Classical Heisenberg spins on the lattice of A15 chains, with J₁, J₂, J₃ and J₄

The infinite lattice of A15 chains has sites (0,2,−1), (2,−1,0), (2,1,0), (0,2,1), (−1,0,2), (1,0,2), repeated with periods (4,0,0), (0,4,0) and (0,0,4), with metric R² = x² + y² + z². Each site has a classical unit vector S in three dimensions, and H = Σ J Sᵢ·Sⱼ, counting each pair once, with couplings labelled by symmetry class.

class | R² | example | pairs per site
1 | 4 | (2,−1,0) to (2,1,0) | 1
2 | 6 | (2,1,0) to (0,2,1) | 4
3 | 14 | (−2,1,0) to (1,0,2) | 8
4 | 16 | (−2,1,0) to (2,1,0), no site at its midpoint | 2

Bound the ground-state energy per site, E₀, for (J₁, J₂, J₃, J₄) = (−5, 3, 1, 1), (6, 5, 4, −3), (10, 5, −2, −3) and (−4, 1, −1, 1).

Decimal bounds are rounded outwards (lower ones down, upper ones up). Gaps come from the printed bounds.

The Luttinger–Tisza method relaxes |S| = 1 on every site to ⟨|S|²⟩ = 1 on average. The energy is then a quadratic form in Fourier modes, so E₀ ≥ min λ(k), where λ is the lowest eigenvalue of Λ = ½ Σ J e^(ik·r), summed over the separations r from one sublattice to another. Here k·r = ux + vy + wz, and the sublattices are those of (0,2,1), (1,0,2), (2,1,0), (0,2,−1), (2,−1,0) and (−1,0,2). The nonzero upper entries are
Λ₁₁ = Λ₄₄ = J₄(cos 4u + cos 4v)
Λ₁₂ = (1/2)J₂(e^(i(u+2v+w)) + e^(i(u−2v+w))) + (1/2)J₃(e^(i(u+2v−3w)) + e^(i(u−2v−3w)) + e^(i(−3u+2v+w)) + e^(i(−3u−2v+w)))
Λ₁₃ = (1/2)J₂(e^(i(2u−v−w)) + e^(i(−2u−v−w))) + (1/2)J₃(e^(i(2u+3v−w)) + e^(i(2u−v+3w)) + e^(i(−2u+3v−w)) + e^(i(−2u−v+3w)))
Λ₁₄ = J₁ cos 2w
Λ₁₅ = Λ₃₄ = (1/2)J₂(e^(i(2u+v−w)) + e^(i(−2u+v−w))) + (1/2)J₃(e^(i(2u+v+3w)) + e^(i(2u−3v−w)) + e^(i(−2u+v+3w)) + e^(i(−2u−3v−w)))
Λ₁₆ = Λ₂₄ = (1/2)J₂(e^(i(−u+2v+w)) + e^(i(−u−2v+w))) + (1/2)J₃(e^(i(3u+2v+w)) + e^(i(3u−2v+w)) + e^(i(−u+2v−3w)) + e^(i(−u−2v−3w)))
Λ₂₂ = Λ₆₆ = J₄(cos 4v + cos 4w)
Λ₂₃ = Λ₅₆ = (1/2)J₂(e^(i(u+v+2w)) + e^(i(u+v−2w))) + (1/2)J₃(e^(i(u−3v+2w)) + e^(i(u−3v−2w)) + e^(i(−3u+v+2w)) + e^(i(−3u+v−2w)))
Λ₂₅ = Λ₃₆ = (1/2)J₂(e^(i(u−v+2w)) + e^(i(u−v−2w))) + (1/2)J₃(e^(i(u+3v+2w)) + e^(i(u+3v−2w)) + e^(i(−3u−v+2w)) + e^(i(−3u−v−2w)))
Λ₂₆ = J₁ cos 2u
Λ₃₃ = Λ₅₅ = J₄(cos 4u + cos 4w)
Λ₃₅ = J₁ cos 2v
Λ₄₅ = (1/2)J₂(e^(i(2u+v+w)) + e^(i(−2u+v+w))) + (1/2)J₃(e^(i(2u+v−3w)) + e^(i(2u−3v+w)) + e^(i(−2u+v−3w)) + e^(i(−2u−3v+w)))
Λ₄₆ = (1/2)J₂(e^(i(−u+2v−w)) + e^(i(−u−2v−w))) + (1/2)J₃(e^(i(3u+2v−w)) + e^(i(3u−2v−w)) + e^(i(−u+2v+3w)) + e^(i(−u−2v+3w)))

Symmetric points of the zone, with some exact eigenvalues, are:
k₁ = (0°, 0°, 0°): J₁ − 2J₂ − 4J₃ + 2J₄ (×2), 2J₄ − J₁ (×3), J₁ + 4J₂ + 8J₃ + 2J₄
k₂ = (45°, 0°, 0°): −J₁ (×2), and four more
k₃ = (45°, 45°, 0°): −J₁ − 2J₄, 2J₂ − 4J₃, J₁ − 2J₄, 0 (×2), 4J₃ − 2J₂
k₄ = (45°, 45°, 45°): −2J₄ (×6)

For (−5, 3, 1, 1), in terms of each class's mean C = ⟨Sᵢ·Sⱼ⟩, the energy per site is E = −5C₁ + 12C₂ + 8C₃ + 2C₄ ≥ −27. A squared sum of the spins a, b, c, … of a cluster is never negative, and averaging it over the cluster's symmetry images constrains these means. Brackets give the classes of its pairs. Elaborate squares can do better than simple ones, but are listed only where they match the best bound from λ.
On the equilateral triangle a (2,1,0), b (0,2,1), c (1,0,2) [all pairs in class 2], ⟨|a + b + c|²⟩ = 3 + 6C₂, so L₁ = 1 + 2C₂ ≥ 0.
On the 5-site cluster a (1,0,−2), b (−2,1,0), c (2,1,0), d (0,−2,1), e (0,2,1) [ac, be, ce in class 2; ab, ad, ae, bd, cd in 3; bc, de in 4], ⟨|2a + b + c + d + e|²⟩ = 8 + 8C₂ + 16C₃ + 4C₄, so L₂ = 2 + 2C₂ + 4C₃ + C₄ ≥ 0. So E + 13 = 4L₁ + 2L₂ + 5(1 − C₁) ≥ 0.
In floating point, λ = −13, −8.4462, −7, −2 at the symmetric points. The least found is −13, at k₁.
Coplanar spins at azimuth k·r + φ on the site at r (one φ for each sublattice), with k = (0°, 0°, 0°), φ = (0°, −120°, 120°, 0°, 120°, −120°), all at polar angle 90° (as whenever none is given), have C = (1, −1/2, −1/2, 1) and E = −13. So E₀ = −13. Relative to the size of the upper bound, the gaps were 108% (bonds) and 0 (squares). The lower bound used only ⟨|S|²⟩ = 1, so it holds for every mode. The uniform mode has eigenvalue 17, so at magnetization M, E ≥ −13 + 30M², and a field h ≥ 60, which adds −hM, saturates the spins.

For (6, 5, 4, −3), E = 6C₁ + 20C₂ + 32C₃ − 6C₄ ≥ −64.
On a (0,2,−1), b (2,−1,0), c (2,1,0), d (0,2,1), e (−1,0,2) [ad, bc in 1; ac, cd, de in 2; ab, ae, bd, be, ce in 3], ⟨|a + b + c + d + 2e|²⟩ = 8 + 4C₁ + 8C₂ + 16C₃, so L₃ = 2 + C₁ + 2C₂ + 4C₃ ≥ 0. So E + 26 = 2L₁ + 8L₃ + 2(1 − C₁) + 6(1 − C₄) ≥ 0.
Here λ = −26, −11.6619, −6, 6 at the symmetric points. The least found is −26, at k₁.
Coplanar spins with k = (0°, 0°, 0°), φ = (0°, −120°, 120°, 0°, 120°, −120°) have C = (1, −1/2, −1/2, 1) and E = −26. So E₀ = −26. The gaps were 146% (bonds) and 0 (squares).

For (10, 5, −2, −3), E = 10C₁ + 20C₂ − 16C₃ − 6C₄ ≥ −52.
On the tetrahedron a (2,−1,0), b (2,1,0), c (1,0,2), d (3,0,2) [ab, cd in 1; ac, ad, bc, bd in 2], ⟨|a + b + c + d|²⟩ = 4 + 4C₁ + 8C₂, so L₄ = 1 + C₁ + 2C₂ ≥ 0.
On the tetrahedron a (−2,1,0), b (2,1,0), c (1,0,2), d (1,4,2) [bc in 2; ac, bd in 3; ab, cd in 4; ad in a further class 6, with R² = 22], ⟨|b + c − a − d|²⟩ = 4 + 2C₂ − 4C₃ − 4C₄ + 2C₆, so 2 + C₂ − 2C₃ − 2C₄ + C₆ ≥ 0. On a (2,−1,0), b (2,1,0), c (2,3,0), d (−1,0,2), e (0,2,3) [ab, bc in 1; de in 2; ad, bd, be, ce in 3; ac in a further class 4′, with R² = 16; ae, cd in 6], ⟨|a + b + c − d − e|²⟩ = 5 + 4C₁ + 2C₂ − 8C₃ + 2C₄′ − 4C₆ ≥ 0. On a (0,2,−1), b (2,−1,0), c (2,3,0), d (0,2,1), e (1,0,2), f (3,0,2) [ad, ef in 1; ac, be, bf, cd, de in 2; ab, ae, bd, ce, cf, df in 3; bc in 4′; af in 6], ⟨|b + e + f − a − c − d|²⟩ = 6 + 4C₁ + 6C₂ − 12C₃ − 2C₄′ − 2C₆, so 3 + 2C₁ + 3C₂ − 6C₃ − C₄′ − C₆ ≥ 0. Adding these three with weights 6, 1 and 2 cancels C₄′ and C₆ and leaves L₅ = 23 + 8C₁ + 14C₂ − 32C₃ − 12C₄ ≥ 0. So E + 18 = (1/2)L₁ + 6L₄ + (1/2)L₅ ≥ 0.
Here λ = −16, −10.8062, −18, 6 at the symmetric points. The least found is −18, at k₃.
Collinear spins with k = (180°, 0°, 0°), φ = (0°, 0°, 180°, 180°, 0°, 180°) have C = (−1, 0, 0, 1) and E = −16. Coplanar spins with k = (−45°, 45°, 0°), φ = (0°, 0°, 180°, 0°, −90°, 90°) and polar angles (180°, 90°, 90°, 0°, 90°, 90°) have C = (−1/3, −1/3, 1/3, 1/3) and E = −52/3. Noncoplanar spins, optimized in the 24-site cell with periods (4,4,4), (4,−4,4), (−4,4,4) (directions not listed), have C = (0, −0.49999997, 0.49999997, 0) and E ≤ −17.9999. So −18 ≤ E₀ ≤ −17.9999. The gaps were 189% (bonds) and 0.00056% (squares, at the level of rounding).

For (−4, 1, −1, 1), E = −4C₁ + 4C₂ − 8C₃ + 2C₄ ≥ −18.
On the tetrahedron a (1,0,−2), b (2,1,0), c (2,3,0), d (1,0,2) [bc in 1; ab, bd in 2; ac, cd in 3; ad in 4], L₆ = ⟨|a + b − 2c + d|²⟩ = 7 − 4C₁ + 4C₂ − 8C₃ + 2C₄ ≥ 0. So E + 7 = L₆ ≥ 0.
Here λ = −6, −4.6056, −6, −2 at the symmetric points. The least found is −6, at k₁ and k₃. A grid of N steps along each reciprocal period misses at most B(2π/N)²/8, where B sums bounds on Λ's second derivatives in those phases. With B = 93/8, the grids N = 8, 64, 8192 (refined only where needed, in interval arithmetic) each have the least λ = −6, and so prove E₀ ≥ −6.90, −6.015, −6.0001, in 2 s.
Coplanar spins with k = (0°, 45°, −45°), φ = (0°, 0°, 180°, −90°, 90°, 0°) have C = (1/3, −1/3, 1/3, −1/3) and E = −6. So −6.0001 ≤ E₀ ≤ −6. The gaps were 200% (bonds), 17% (squares) and 0.0017% (Luttinger–Tisza, all from the grid and rounding).